A particle in a wavy disc with the harmonics 1 and 6

A hard wall follows (0.8ρ cos t, ρ sin t), with ρ = 1 + 0.15 cos t + 0.05 cos 6t. Bound the lowest eigenvalue λ of the continuum −∇² inside.

Bounds, including those on the sums u and v, are rounded outwards (lower ones down, upper ones up). Percentages come from the printed bounds.

The area is 0.81π, so Faber–Krahn gives λ ≥ 7.139. In polar coordinates, these two sums solve −∇²ψ = k²ψ exactly, for k = 2.69 and 2.77:

u = J₀(2.69r) + 0.38 J₁(2.69r) cos θ − 0.3 J₂(2.69r) cos 2θ − 0.1 J₃(2.69r) cos 3θ + 0.66 J₄(2.69r) cos 4θ − 1.9 J₅(2.69r) cos 5θ + 21 J₆(2.69r) cos 6θ − 36 J₇(2.69r) cos 7θ
v = J₀(2.77r) + 0.4 J₁(2.77r) cos θ − 0.26 J₂(2.77r) cos 2θ − 0.13 J₃(2.77r) cos 3θ + 0.86 J₄(2.77r) cos 4θ − 2.4 J₅(2.77r) cos 5θ + 17 J₆(2.77r) cos 6θ − 26 J₇(2.77r) cos 7θ

Along the part of the wall that symmetry doesn't repeat, with each term rounded to three decimals and left out if that gives zero:

t | r, θ | u on the wall | v on the wall
0° | 0.960, 0.0° | −0.088 + 0.181 − 0.137 − 0.023 + 0.054 − 0.043 + 0.106 − 0.035 = 0.015 | −0.124 + 0.182 − 0.121 − 0.032 + 0.078 − 0.061 + 0.101 − 0.030 = −0.007
15° | 0.933, 18.5° | −0.053 + 0.178 − 0.107 − 0.012 + 0.014 + 0.002 − 0.033 + 0.018 = 0.007 | −0.089 + 0.180 − 0.095 − 0.017 + 0.019 + 0.002 − 0.031 + 0.016 = −0.015
30° | 0.923, 35.8° | −0.039 + 0.155 − 0.042 + 0.006 − 0.038 + 0.036 − 0.070 + 0.009 = 0.017 | −0.076 + 0.157 − 0.037 + 0.009 − 0.055 + 0.052 − 0.067 + 0.008 = −0.009
45° | 1.002, 51.3° | −0.140 + 0.105 + 0.031 + 0.023 − 0.056 + 0.012 + 0.083 − 0.046 = 0.012 | −0.174 + 0.104 + 0.027 + 0.031 − 0.081 + 0.017 + 0.078 − 0.040 = −0.038
60° | 1.073, 65.2° | −0.219 + 0.061 + 0.094 + 0.028 − 0.012 − 0.058 + 0.166 + 0.008 = 0.068 | −0.251 + 0.059 + 0.082 + 0.038 − 0.018 − 0.082 + 0.158 + 0.007 = −0.007
75° | 1.026, 77.9° | −0.169 + 0.034 + 0.130 + 0.016 + 0.045 − 0.050 − 0.046 + 0.053 = 0.013 | −0.202 + 0.033 + 0.114 + 0.022 + 0.064 − 0.071 − 0.043 + 0.047 = −0.036
90° | 0.950, 90.0° | −0.076 + 0.136 + 0.052 − 0.100 = 0.012 | −0.111 + 0.120 + 0.075 − 0.095 = −0.011
105° | 0.950, 102.1° | −0.075 − 0.038 + 0.124 − 0.013 + 0.035 + 0.035 − 0.030 − 0.032 = 0.006 | −0.111 − 0.039 + 0.110 − 0.019 + 0.050 + 0.051 − 0.028 − 0.028 = −0.014
120° | 0.930, 114.8° | −0.049 − 0.079 + 0.087 − 0.021 − 0.008 + 0.031 + 0.076 − 0.003 = 0.034 | −0.086 − 0.080 + 0.077 − 0.029 − 0.011 + 0.044 + 0.073 − 0.003 = −0.015
135° | 0.809, 128.7° | 0.123 − 0.133 + 0.026 − 0.014 − 0.027 − 0.005 + 0.025 + 0.011 = 0.006 | 0.087 − 0.137 + 0.023 − 0.020 − 0.040 − 0.007 + 0.024 + 0.010 = −0.060
150° | 0.701, 144.2° | 0.291 − 0.179 − 0.031 − 0.003 − 0.015 − 0.010 − 0.015 − 0.001 = 0.037 | 0.258 − 0.188 − 0.028 − 0.005 − 0.021 − 0.015 − 0.014 − 0.001 = −0.014
165° | 0.697, 161.5° | 0.297 − 0.210 − 0.078 + 0.006 + 0.005 − 0.006 − 0.003 = 0.011 | 0.264 − 0.220 − 0.070 + 0.009 + 0.007 − 0.001 − 0.006 − 0.002 = −0.019
180° | 0.720, 180.0° | 0.260 − 0.220 − 0.102 + 0.012 + 0.020 + 0.012 + 0.021 + 0.005 = 0.008 | 0.227 − 0.231 − 0.091 + 0.017 + 0.029 + 0.017 + 0.020 + 0.004 = −0.008

A fine grid with a bound on the second derivative proves u ≥ 0.0048 and v ≤ −0.0067 on the whole wall. As v(0) = 1, a nodal domain of v lies inside, so λ ≤ 2.77² = 7.6729. If u were negative somewhere inside, that nodal domain would have the level 2.69², and so by Faber–Krahn an area of at least 0.7992π. For r ≤ 0.15, |Jₘ(x)| ≤ (x/2)ᵐ/m! gives u ≥ J₀(0.4035) − 0.083 > 0. The remaining area 0.7875π is too small. So u is positive, and by Barta λ ≥ 2.69² = 7.2361. Linear programs for the coefficients, which must leave a margin for the gaps in the grid, give:

highest order | lower | upper | gap/upper | time
0 | 5.0 | 12.3 | 59% | 0.2 s
1 | 5.65 | 8.82 | 36% | 0.4 s
2 | 6.58 | 8.12 | 19% | 0.3 s
4 | 6.68 | 8.08 | 17% | 0.5 s
7 | 7.30 | 7.58 | 3.7% | 0.7 s
11 | 7.37 | 7.50 | 1.7% | 1.1 s
17 | 7.414 | 7.458 | 0.59% | 1.6 s

The best lower bound, 7.414, beats Faber–Krahn by 3.9%.